A donor in a parabolic wire and a parallel magnetic field

The confinement has ω_x = 0.5 and ω_y = 1, and B = 0.5 lies along z. In effective atomic units and without spin, H = ½(p + A)² + 0.125x² + ½y² − 1/r, with A = (−(1/3)y, (1/6)x, 0). Enclose E, the lowest level with even parity under (x, y) → (−x, −y) and even parity under z → −z, in the 3D continuum.

Bounds, including intermediate ones, are rounded outwards (lower ones down, upper ones up). Gaps and percentages come from the printed numbers.

Expanded, H = H₀ − 1/r with H₀ = ½p² + (5/36)x² + (5/9)y² + (1/6)x p_y − (1/3)y p_x. Its normal modes have Ω⁴ − 1.5Ω² + 0.25 = 0, or Ω = 0.43702 and 1.1441, and motion along z is free. So its spectrum in the sector starts at E₀ ≈ 0.7906.

By the diamagnetic inequality, 0.385(p + A)² − 1/r ≥ −0.5/0.77. The rest of H is at least 0.3642, so E ≥ −0.2852. Giving 0.385p² to the attraction puts its level n = 1 at −0.5/0.77. Then H₀ − 0.385p² has Ω⁴ − (31/72)Ω² + 0.005216 = 0, or Ω = 0.1117 and 0.6466, so it's at least 0.3791. Together, E ≥ −0.2703. From above, the trial function e^(−λr) with nℓ, m = 1s, 0 has ⟨H⟩ = 0.5λ² − λ + (25/36)/λ², and λ = 1.5 gives E ≤ −0.0663.

To prove E ≥ ε, show that H − ε has no negative eigenvalue. For a share t of the kinetic energy, write H − ε = [t(p² + λ²)/2 − 1/r] + W. The bracket is diagonal in the Sturmians, which are Coulomb functions with the common exponent λ and ⟨1/r⟩ = 1. Its entries are tλn − 1, with n = radial nodes + ℓ + 1, so only the first few are negative. If W ≥ 0, then W ≥ WP(PWP)⁻¹PW for any projector P (Aronszajn), and with P on a few Sturmians that leaves a finite matrix. For one function φ, with w = ⟨s, Wφ⟩ on each Sturmian s, the determinant changes sign, so that one negative eigenvalue is lifted, if ⟨φ, Wφ⟩ + Σw²/(tλn − 1) < 0. Sturmians left out of a table have w = 0.

Take t = 0.467, λ = 1.8 and ε = −0.181. Then H₀ − 0.2335p² has Ω⁴ − (613/720)Ω² + 0.057866975 = 0, or Ω = 0.2729175 and 0.8814221, so it's at least 0.57716. That is at least ε + tλ²/2 = 0.57554, so W ≥ 0. For the single Sturmian φ with nℓ, m = 1s, 0,
  Wφ = [0.9594/r − 1.439 + (5/36)x² + (5/9)y² + (1/6)x p_y − (1/3)y p_x]φ.
The table has each operator's element between s and φ at λ = 1. By scaling, w is their sum with the weights −1.439/1.8 ≈ −0.79944, (5/36)/1.8³ ≈ 0.023815, (5/9)/1.8³ ≈ 0.095260, (1/6)/1.8 ≈ 0.092593 and (−1/3)/1.8 ≈ −0.18519, plus 0.9594 for s = φ.
s (nℓ, m) | overlap | x² | y² | x p_y | y p_x | w | tλn − 1 | w²/(tλn − 1)
1s, 0 | 1 | 1 | 1 | 0 | 0 | 0.2790 | −0.1594 | −0.4883
2s, 0 | −√2/2 | −3√2/2 | −3√2/2 | 0 | 0 | 0.3127 | 0.6812 | 0.1435
3s, 0 | 0 | √3 | √3 | 0 | 0 | 0.2062 | 1.5218 | 0.02794
3d, 2 | 0 | 3/2 | −3/2 | 1/2 | 1/2 | −0.1535 | 1.5218 | 0.01548
3d, 0 | 0 | −√6/2 | −√6/2 | 0 | 0 | −0.1458 | 1.5218 | 0.01397
3d, −2 | 0 | 3/2 | −3/2 | −1/2 | −1/2 | −0.06087 | 1.5218 | 0.0024
4s, 0 | 0 | −1/2 | −1/2 | 0 | 0 | −0.05954 | 2.3624 | 0.0015
4d, 2 | 0 | −√6/4 | √6/4 | 0 | 0 | 0.04375 | 2.3624 | 8.1e-4
4d, 0 | 0 | 1/2 | 1/2 | 0 | 0 | 0.05954 | 2.3624 | 0.0015
4d, −2 | 0 | −√6/4 | √6/4 | 0 | 0 | 0.04375 | 2.3624 | 8.1e-4
The last column and ⟨φ, Wφ⟩ = 0.2790 add up to −0.0014 < 0. That lifts the bracket's only negative entry, so E ≥ −0.181.

A mixture φ = Σ c·s does better, at t = 0.7, λ = 1.3 and ε = −0.166. Then H₀ − 0.35p² has Ω⁴ − (19/36)Ω² + 1/81 = 0, or Ω = 0.15663 and 0.70940, so it's at least 0.43301. That covers ε + tλ²/2 = 0.4255. With ⟨X⟩ for ⟨s, Xφ⟩ at λ = 1.3,
  w = ⟨s, Wφ⟩ = 0.39·n·c − 0.679⟨1⟩ + (5/36)⟨x²⟩ + (5/9)⟨y²⟩ + (1/6)⟨x p_y⟩ − (1/3)⟨y p_x⟩.
s (nℓ, m) | c | ⟨1⟩ | ⟨x²⟩ | ⟨y²⟩ | ⟨x p_y⟩ | ⟨y p_x⟩ | w | tλn − 1 | w²/(tλn − 1)
1s, 0 | 20 | 13.753 | 6.2067 | 6.2067 | 0 | 0 | 2.772 | −0.09 | −85.38
2s, 0 | 3 | −6.2632 | −9.7526 | −9.7526 | 0 | 0 | −0.1799 | 0.82 | 0.039
3s, 0 | 0 | −2.826 | 2.388 | 2.388 | 0 | 0 | 3.577 | 1.73 | 7.396
3d, 2 | 0 | 0 | 6.413 | −6.413 | 6.061 | 6.061 | −3.682 | 1.73 | 7.836
3d, 0 | 0 | 0 | −5.236 | −5.236 | 0 | 0 | −3.636 | 1.73 | 7.642
3d, −2 | 0 | 0 | 6.413 | −6.413 | −6.061 | −6.061 | −1.662 | 1.73 | 1.597
4s, 0 | 0 | 0 | 4.138 | 4.138 | 0 | 0 | 2.874 | 2.64 | 3.129
4d, 2 | 0 | 0 | 1.5207 | −1.5207 | 1.9985 | 1.9985 | −0.9667 | 2.64 | 0.35
4d, 0 | 0 | 0 | −1.2417 | −1.2417 | 0 | 0 | −0.8623 | 2.64 | 0.28
4d, −2 | 0 | 0 | 1.521 | −1.521 | −1.999 | −1.999 | −0.3006 | 2.64 | 0.034
5s, 0 | 0 | 0 | −2.159 | −2.159 | 0 | 0 | −1.499 | 3.55 | 0.6330
5d, 2 | 0 | 0 | −2.2124 | 2.2124 | 0 | 0 | 0.9218 | 3.55 | 0.24
5d, 0 | 0 | 0 | 1.806 | 1.806 | 0 | 0 | 1.254 | 3.55 | 0.44
5d, −2 | 0 | 0 | −2.2124 | 2.2124 | 0 | 0 | 0.9218 | 3.55 | 0.24
Here Σ cw = 54.90 and the last column sums to −55.52. Their total is negative, so E ≥ −0.166.

Now P takes all Sturmians with n ≤ N. The upper bound is Rayleigh–Ritz's in the same shells, with its own λ, and both are checked in interval arithmetic.
N | functions | λ | t | lower | upper | gap/binding | seconds, given λ
1 | 1 | 1.7 | 0.506 | −0.176 | −0.066 | 0.12 | 0.02
2 | 2 | 2.3 | 0.31 | −0.173 | −0.103 | 0.075 | 0.02
3 | 6 | 1.8 | 0.45 | −0.1539 | −0.1409 | 0.014 | 0.01
5 | 19 | 2 | 0.38 | −0.1484 | −0.14676 | 0.0017 | 0.02
7 | 44 | 2.5 | 0.26 | −0.14748 | −0.147237 | 2.6e-4 | 0.02
10 | 110 | 3 | 0.19 | −0.1473183 | −0.1473066 | 1.2e-5 | 0.05
14 | 280 | 2.5 | 0.26 | −0.14731078 | −0.14731050 | 3.0e-7 | 0.3
λ and t are only roughly tuned in each row, so a row can do worse than an earlier bound. With E₀ ≈ 0.790569415, the binding energy obeys 0.93787991 ≤ E₀ − E ≤ 0.93788020, and relative gaps use its lower end. The earlier lower bounds fall short of the best upper one by 15% (diamagnetic inequality), 13% (shared kinetic energy), 3.6% (one-function projection) and 2.0% (mixture).

Perturbation theory from −1/2 adds 25/36 at first order, and −1.728 (ℓ = 0) and −0.8428 (ℓ = 2) at second order. Its total, −2.38, is below the best lower bound by 238% of the binding energy.

Keeping only the lowest angular momenta, at N = 10 and the same λ, with t searched afresh:
max ℓ | its weight in ψ at N = 14 (uncertified) | lower | upper
0 | 0.9792 | −0.171 | −0.110
2 | 0.0199 | −0.1496 | −0.1449
4 | 8.2e-4 | −0.14756 | −0.14709
6 | 5.4e-5 | −0.147346 | −0.147286

The best Ritz function's moments (uncertified), with the first trial's in brackets, are ⟨1/r⟩ ≈ 1.32 (1.50), ⟨x²⟩ ≈ 0.480 (0.444), ⟨y²⟩ ≈ 0.342 (0.444), ⟨z²⟩ ≈ 0.650 (0.444) and ⟨L_z⟩ ≈ 0.00549 (0).

Varying a factor on the confining frequencies:
factor | E₀ | binding at least | at most
0.3 | 0.3363 | 0.74512 | 0.74514
0.7 | 0.5815 | 0.85860 | 0.85866
1 | 0.7906 | 0.93787 | 0.93789
1.4 | 1.079 | 1.03070 | 1.03071

The sector's lowest level of H + gy² is concave in g, and its slope is the mean ⟨y²⟩. So the chords between lower bounds at ±g and E ≤ −0.14731050 enclose that mean.
g | lower at g | lower at −g | mean ≥ | ≤
0.04 | −0.13380864 | −0.16117289 | 0.3375 | 0.3466
0.004 | −0.14594490 | −0.14868026 | 0.3414 | 0.3425
0.0004 | −0.14717403 | −0.14744757 | 0.3411 | 0.3427